An off-centre donor in a parabolic well

The confinement has ω_z = 0.25. In effective atomic units and without spin, H = ½p² + 0.03125(z − 2)² − 1/r. Enclose E, the lowest level with L_z = m = 1, in the 3D continuum.

Bounds, including intermediate ones, are rounded outwards (lower ones down, upper ones up). Gaps and percentages come from the printed numbers.

Expanded, H = H₀ − 1/r with H₀ = ½p² + 0.03125z² − 0.125z + 0.125. Its spectrum in the sector starts at E₀ = 0.5·0.25 = 0.125.

Dropping the harmonic terms leaves the Coulomb level n = 2, so E ≥ −1/8. Giving 0.43p² to the attraction puts its level n = 2 at −0.125/0.86. Then H₀ − 0.43p² starts at 0.125·√0.14 ≥ 0.0467. Together, E ≥ −0.0987. From above, the trial function r e^(−λr) with nℓ = 2p has ⟨H⟩ = 0.5λ² − 0.5λ + 0.125 + (3/64)/λ², and λ = 0.74 gives E ≤ 0.1145.

To prove E ≥ ε, show that H − ε has no negative eigenvalue. For a share t of the kinetic energy, write H − ε = [t(p² + λ²)/2 − 1/r] + W. The bracket is diagonal in the Sturmians, which are Coulomb functions with the common exponent λ and ⟨1/r⟩ = 1. Its entries are tλn − 1, with n = radial nodes + ℓ + 1, so only the first few are negative. If W ≥ 0, then W ≥ WP(PWP)⁻¹PW for any projector P (Aronszajn), and with P on a few Sturmians that leaves a finite matrix. For one function φ, with w = ⟨s, Wφ⟩ on each Sturmian s, the determinant changes sign, so that one negative eigenvalue is lifted, if ⟨φ, Wφ⟩ + Σw²/(tλn − 1) < 0. Sturmians left out of a table have w = 0.

Take t = 0.76, λ = 0.6 and ε = −0.076. Then H₀ − 0.38p² starts at 0.125·√0.24 ≥ 0.061237. That is at least ε + tλ²/2 = 0.0608, so W ≥ 0. For the single Sturmian φ with nℓ = 2p,
  Wφ = [0.288/r + 0.021 + 0.03125z² − 0.125z]φ.
The table has each operator's element between s and φ at λ = 1. By scaling, w is their sum with the weights 0.021/0.6 = 0.035, 0.03125/0.6³ ≈ 0.14468 and −0.125/0.6² ≈ −0.34722, plus 0.288 for s = φ.
s (nℓ) | overlap | z² | z | w | tλn − 1 | w²/(tλn − 1)
2p | 2 | 3 | 0 | 0.7920 | −0.088 | −7.128
3p | −1 | −9/2 | 0 | −0.6861 | 0.368 | 1.279
3d | 0 | 0 | 3 | −1.042 | 0.368 | 2.950
4p | 0 | 9√10/10 | 0 | 0.4118 | 0.824 | 0.2058
4d | 0 | 0 | −√6/2 | 0.4253 | 0.824 | 0.2195
4f | 0 | 8√15/5 | 0 | 0.8965 | 0.824 | 0.9754
5p | 0 | −3√5/10 | 0 | −0.09705 | 1.28 | 0.0074
5f | 0 | −2√30/5 | 0 | −0.3170 | 1.28 | 0.07851
The last column and ⟨φ, Wφ⟩ = 0.7920 add up to −0.62 < 0. That lifts the bracket's only negative entry, so E ≥ −0.076.

A mixture φ = Σ c·s does better, at t = 0.53, λ = 0.7 and ε = −0.055. Then H₀ − 0.265p² starts at 0.125·√0.47 ≥ 0.085695. That covers ε + tλ²/2 = 0.07485. With ⟨X⟩ for ⟨s, Xφ⟩ at λ = 0.7,
  w = ⟨s, Wφ⟩ = 0.329·n·c − 0.065⟨1⟩ + 0.03125⟨z²⟩ − 0.125⟨z⟩.
s (nℓ) | c | ⟨1⟩ | ⟨z²⟩ | ⟨z⟩ | w | tλn − 1 | w²/(tλn − 1)
2p | 4 | 11.43 | 34.99 | 6.122 | 2.217 | −0.258 | −19.05
3p | 0 | −5.714 | −52.48 | −9.184 | −0.1206 | 0.113 | 0.1287
3d | 1 | 4.286 | 52.48 | 24.49 | −0.7128 | 0.113 | 4.496
4p | 0 | 0 | 33.19 | 5.808 | 0.3112 | 0.484 | 0.2001
4d | 0 | −1.7496 | −64.272 | −9.9979 | −0.6450 | 0.484 | 0.8596
4f | 0 | 0 | 72.2656 | 12.6465 | 0.6775 | 0.484 | 0.9484
5p | 0 | 0 | −7.823 | −1.369 | −0.07334 | 0.855 | 0.0063
5d | 0 | 0 | 34.36 | 0 | 1.074 | 0.855 | 1.349
5f | 0 | 0 | −25.55 | −4.471 | −0.2396 | 0.855 | 0.067
5g | 0 | 0 | 46.75 | 0 | 1.461 | 0.855 | 2.497
6d | 0 | 0 | −7.013 | 0 | −0.2192 | 1.226 | 0.039
6g | 0 | 0 | −14.784 | 0 | −0.4620 | 1.226 | 0.1741
Here Σ cw = 8.155 and the last column sums to −8.285. Their total is negative, so E ≥ −0.055.

Now P takes all Sturmians with n ≤ N. The upper bound is Rayleigh–Ritz's in the same shells, with its own λ, and both are checked in interval arithmetic.
N | functions | λ | t | lower | upper | gap/binding | seconds, given λ
2 | 1 | 0.6 | 0.76 | −0.076 | 0.12 | 1.4 | 0.03
3 | 3 | 0.85 | 0.38 | −0.043 | 0.008 | 0.36 | 0.03
4 | 6 | 0.7 | 0.49 | −0.033 | 0.003 | 0.25 | 0.03
6 | 15 | 0.8 | 0.38 | −0.0232 | −0.0132 | 0.070 | 0.03
8 | 28 | 0.8 | 0.37 | −0.0199 | −0.0166 | 0.023 | 0.04
11 | 55 | 1 | 0.25 | −0.01808 | −0.01755 | 0.0037 | 0.05
15 | 105 | 1.2 | 0.18 | −0.017702 | −0.0176566 | 3.2e-4 | 0.07
21 | 210 | 1.2 | 0.18 | −0.0176678 | −0.01766619 | 1.1e-5 | 0.1
29 | 406 | 1.5 | 0.119 | −0.017666449 | −0.017666429 | 1.4e-7 | 0.9
The binding energy obeys 0.142666429 ≤ E₀ − E ≤ 0.142666449, and relative gaps use its lower end. The earlier lower bounds fall short of the best upper one by 75% (free atom), 57% (shared kinetic energy), 41% (one-function projection) and 26% (mixture).

Perturbation theory from −1/8 adds 0.3125 at first order, and −0.4125 (ℓ = 1), −39/32 (ℓ = 2) and −0.65 (ℓ = 3) at second order. Its total, −2.09, is below the best lower bound by 1450% of the binding energy.

Keeping only the lowest angular momenta, at N = 21 and the same λ, with t searched afresh:
max ℓ | its weight in ψ at N = 29 (uncertified) | lower | upper
1 | 0.7267 | −0.112 | 0.11
2 | 0.2127 | −0.049 | 0.002
3 | 0.0166 | −0.044 | 0.001
4 | 0.0356 | −0.028 | −0.0130
5 | 0.0011 | −0.0244 | −0.0137

The best Ritz function's moments (uncertified), with the first trial's in brackets, are ⟨1/r⟩ ≈ 0.246 (0.370), ⟨x² + y²⟩ ≈ 23.9 (11.0), ⟨z²⟩ ≈ 4.57 (2.74) and ⟨z⟩ ≈ 1.63 (0).

Other levels, bounded the same way:
sector | level | lower | upper | level − E ≥ | ≤
m = 0 | 1 | −0.36963 | −0.36962 | −0.35197 | −0.35195
m = 2 | 1 | 0.05588 | 0.05592 | 0.07354 | 0.07359

Varying the offset, which leaves E₀ the same:
offset | binding at least | at most
0.2 | 0.17069 | 0.17071
1.2 | 0.15956 | 0.15958
2 | 0.14266 | 0.14267
2.6 | 0.12869 | 0.12870